Jaynes–Cummings–Hubbard model on the Laves graph at filling 1/2

Each site of the infinite Laves graph (the cubic (10,3)-a net) holds any number of photons a, and one two-level atom with lowering operator σ, so that n = a†a + σ†σ counts excitations. A site has 3 neighbours.
H = −Σ_⟨ij⟩ K_ij + Σ u_i, with K_ij = a_i†a_j + h.c. and u = −15σ†σ − 30(a†σ + σ†a).
Bound e, the lowest energy per site at mean density ⟨n⟩ = 1/2.

Bounds and percentage ranges are rounded outwards (lower ends down, upper ends up), and the tail's coefficients down. Gaps and other percentages come from the printed numbers.

Anderson's bound writes H as a sum of overlapping cluster Hamiltonians h, each at least its lowest level. A chemical potential handles the density: replacing u by v = u + 38n shifts e by 19. Each h conserves N = Σ n, so small N can be diagonalized (levels at or near the minimum are rounded down, to certified floors). For the tail of large N, h is bounded by a sum of one-site floors, since ±K_ij ≤ n_i + n_j, and a tangent to the lower polariton, −15/2 − √(225/4 + 900n), gives u ≥ −588/23 − (300/23)n.
A bond has h = −K₁₂ + (1/3)(v₁ + v₂). On |σ, σ⟩, |a, σ⟩, |a, a⟩, |aσ, 0⟩, |a², 0⟩ (symmetrized) it is [46/3, −10√2, 0, 0, 0; −10√2, 61/3, −10√2, −1, 0; 0, −10√2, 76/3, 0, −2; 0, −1, 0, 61/3, −10√2; 0, 0, −2, −10√2, 76/3]. For N = 0…2 the lowest levels are 0, −0.5314, −0.399. For whole n the floor is (505/69)n − 196/23 ≥ 7.1n − 196/23 on each end, so h ≥ 7.1N − 392/23, which is at least 4.2565 from N = 3 on. So e ≥ −19 + 3/2 × (−0.5314) ≥ −19.798.

For the star of bonds around a site, let h be 0.5u + 19.3n at the centre, plus the mean of 0.5u + 19.4n − 1.5K over its 3 neighbours. For N = 0…7 the lowest levels are 0, −0.264, −0.2788, −0.182, 0.159, 4.386, 8.712, 13.154. For whole n the floor is 11.278n − 294/23 ≥ 3.6n − 294/23 on the centre and 3.7927n − 98/23 ≥ 3.6n − 98/23 on each of 3 tips, so h ≥ 3.6N − 588/23, which is at least 3.2347 from N = 8 on. The stars add up to H with u replaced by u + 38.7n, so e ≥ −19.35 − 0.2788 ≥ −19.629.

Trial states bound e from above. The best Gutzwiller product of one-site states that was found has probabilities P(0), P(1), … ≈ 0.501, 0.498, 0.001, <0.001, … with |⟨a⟩| = 0.34 and |⟨σ⟩| = 0.40. From its unrounded amplitudes, on-site energy −19.181 and hopping −0.343 give e ≤ −19.524. Products of clusters of 2 sites, holding 1/3 of the bonds, give −19.536. Those of 4 sites, holding 1/2 of the bonds, give −19.542.

In the table, a cluster's bonds first have equal weights within a class, each with its share of its ends. Then each u, n and bond gets its own weight. The chemical potential is optimized for every entry. Sectors up to the listed N are certified one by one, on symmetric states, which hold the lowest level by Perron–Frobenius. A double star is a bond and every bond that touches it. Gaps from the reweighted bounds to −19.542 are relative to T = 0.362, the size of the hopping energy in the cluster product.
clusters | sites | N ≤ | states in the largest sector | e ≥ (equal) | e ≥ (reweighted) | gap | seconds
bonds | 2 | 18 | 37 | −19.798 | −19.798 | 71% | 0.05
pairs of adjacent bonds | 3 | 5 | 56 | −19.647 | −19.647 | 29% | 0.1
stars | 4 | 6 | 141 | −19.629 | −19.629 | 24% | 0.1
double stars | 6 | 11 | 14350 | −19.610 | −19.604 | 17% | 3

Once averaged over the lattice's symmetries, a state has the same ⟨n⟩, ⟨u⟩ and ⟨K⟩ throughout each class, and reweighting exploits that. The optimum of the equally weighted double stars has these uncertified averages:
part | averages | its best share of the class's u or K
α: 2 sites of degree 3 | ⟨n⟩ = 0.50, ⟨u⟩ = −19.179 | 0.63
β: 4 sites of degree 1 | ⟨n⟩ = 0.50, ⟨u⟩ = −19.175 | 0.37
1 bond α–α | ⟨K⟩ = 0.23 | 0.33
4 bonds α–β | ⟨K⟩ = 0.30 | 0.67
After reweighting, ⟨u⟩ = −19.174 to −19.172 on sites and ⟨K⟩ = 0.28 on bonds. Leaving the weights of n, of u or of the bonds unoptimized gives −19.604, −19.604 or −19.610. With all weights free, also making equivalent sites agree on every P(n) up to n = 4 adds nothing visible. Thus −19.604 ≤ e ≤ −19.542, and the Gutzwiller bound is too high by 4.9% to 23% of T.

With the hopping scaled by s, using reweighted stars:
s | e ≥ | Gutzwiller e ≤
1/4 | −19.309 | −19.284
1/2 | −19.411 | −19.360
3/4 | −19.518 | −19.440
5/4 | −19.745 | −19.612
3/2 | −19.865 | −19.704
2 | −20.118 | −19.902
As e is concave in s, the true hopping energy at s = 1 is at least (−20.118 + 19.542)/1 = −0.576 and at most (−19.542 + 19.309)/0.75 < −0.310.